A moment hierarchy for spins 1/2 on a polyhedron of 8 triangles and 12 pentagons

All 24 sites have spin s = 1/2. H = Σ J Sᵢ·Sⱼ over 42 bonds:
J = 1 on the path 1–2–…–24, 1–12, 1–23, 2–21, 3–11, 4–11, 5–21, 6–10, 7–20, 8–20, 9–18, 10–16, 11–16, 12–16, 13–24, 14–19, 15–17, 19–22, 20–22, 22–24
It has 1.7×10⁷ states and 8 site symmetries. Enclose its ground-state energy E₀.

Bounds are rounded outwards (lower ones down, upper ones up). Gaps and percentages come from the printed bounds.

Luttinger–Tisza. As a matrix, J + diag(μ) ⪰ 0 for μ = 2.44 on {1,2,5,6,9,13,14,18}, 1.76 on {3,4,7,8,15,17,23,24}, 2.6 on {10,12,19,21} and 2.39 on {11,16,20,22}. Then H + ½Σ μSᵢ² is a sum of squares, and E₀ ≥ −½Σ μ s(s+1) = −½(8×2.44×0.75 + 8×1.76×0.75 + 4×2.6×0.75 + 4×2.39×0.75) ≥ −20.085. With s² instead, unentangled states have ⟨H⟩ ≥ −6.695.

Or split H into solvable pieces and their symmetry images, and add up the minima. S(A) sums the spins on the sites A:
  0.5 S₁·S(2,12,23) ≥ −0.5×(1/2)×(3/2 + 1) = −0.625 [8 images]
  0.5 S(10,12)·S(11,16) ≥ −0.5×1×(1 + 1) = −1; likewise S(19,21)·S(20,22)
  0.5 S₁·S(12,23) ≥ −0.5×(1/2)×(1 + 1) = −0.5 [8 images]
  0.5 S(3,4,11)² ≥ 0.5×(1/2)×(3/2) = 0.375; likewise S(7,8,20)², S(15,16,17)² and S(22,23,24)²
  0.25 S(10,11,16)² ≥ 0.25×(1/2)×(3/2) = 0.1875; likewise S(11,12,16)², S(19,20,22)² and S(20,21,22)²
Pairs in several pieces get their full J: 2×0.5 = 1 on 1–2, 1–12, 1–23, 10–11, 11–16 (and pairs equivalent by symmetry). Subtract the squares' s(s+1) terms, 9×0.75 = 6.75. So E₀ ≥ −8×0.625 − 2×1 − 8×0.5 + 4×0.375 + 4×0.1875 − 6.75 = −15.5. Luttinger–Tisza's optimum would make 0.5 S(3,4,11)² ≈ 0.06, below its minimum.

Singlets on 1–23, 2–3, 4–11, 5–6, 7–8, 9–10, 12–16, 13–24, 14–15, 17–18, 19–20, 21–22 give E₀ ≤ −12×0.75 = −9.

Matrix-product states of spin 0 keeping 10, 30, 100 and 300 multiplets (8 s) certify E₀ ≤ −11.478, −11.632, −11.680 and −11.682. From below, minimize ⟨H⟩ over moments that obey ⟨O†O⟩ ≥ 0 for O in a growing span of operators, and two commutator conditions that any ground state meets. Quadratics are Sᵢ·Sⱼ, Sᵢ×Sⱼ and the symmetric traceless tensors SᵢᵃSⱼᵇ. Gaps are relative to the best trial energy, −11.682:
  the identity and the 24 spins, which is Luttinger–Tisza with the best μ (43 moments, <0.1 s): E₀ ≥ −20.038, gap 72%
  + quadratics on the 42 bonds (358 moments, 0.2 s): E₀ ≥ −13.141, gap 12%
  + ⟨[H, Sᵢ·Sⱼ×Sₖ]⟩ = 0 on connected sites, where it needs no new moments (358 moments, 0.2 s): E₀ ≥ −13.069, gap 12%
  + ⟨[O†, [H, O]]⟩ ≥ 0 on bonds (367 moments, 0.4 s): E₀ ≥ −12.744, gap 9.1%
So −0.5310 ≤ E₀/24 ≤ −0.4867. Entanglement gains at least −6.695 + 11.682 = 4.987, and the enclosure's width, 1.062, is 21% of that.

The quadratics gain 6.897 in reaching −13.141. That bound barely changes without Sᵢ·Sⱼ, falls to −14.622 (21% of the gain lost) without Sᵢ×Sⱼ and barely changes without the tensors.

Uncertified mean ⟨Sᵢ·Sⱼ⟩ in the last relaxation (trial state in brackets), for 62 of the 276 pairs:
  distance 1: −0.315 (−0.179) on 4 pairs like 1–2, −0.310 (−0.239) on 8 pairs like 1–12, −0.471 (−0.561) on 8 pairs like 1–23, −0.245 (−0.079) on 4 pairs like 3–4, −0.228 (−0.235) on 8 pairs like 3–11, −0.298 (−0.324) on 8 pairs like 10–11, −0.022 (0.114) on 2 pairs like 11–16
  distance 2: 0.152 (0.108) on 8 pairs like 1–3
  distance 3: −0.087 (−0.079) on 8 pairs like 1–4
  distance 4: 0.070 (−0.006) on 4 pairs like 1–6
The pieces' gap of 33% arises as the trial state's unrounded correlations give 0.5 S₁·S(2,12,23) ≈ −0.49 against −0.625, 0.5 S(10,12)·S(11,16) ≈ −0.65 against −1, 0.5 S₁·S(12,23) ≈ −0.40 against −0.5, 0.5 S(3,4,11)² ≈ 0.58 against 0.375 and 0.25 S(10,11,16)² ≈ 0.30 against 0.1875.

With ⟨H⟩ at most the trial energy, quadratics and commutators certify that in any ground state ⟨Sᵢ·Sⱼ⟩, averaged over the 2 pairs like 11–16, is in [−0.72, 0.25], which leaves its sign open. Likewise S(S+1) ≤ 20.6, so the total spin is at most 4.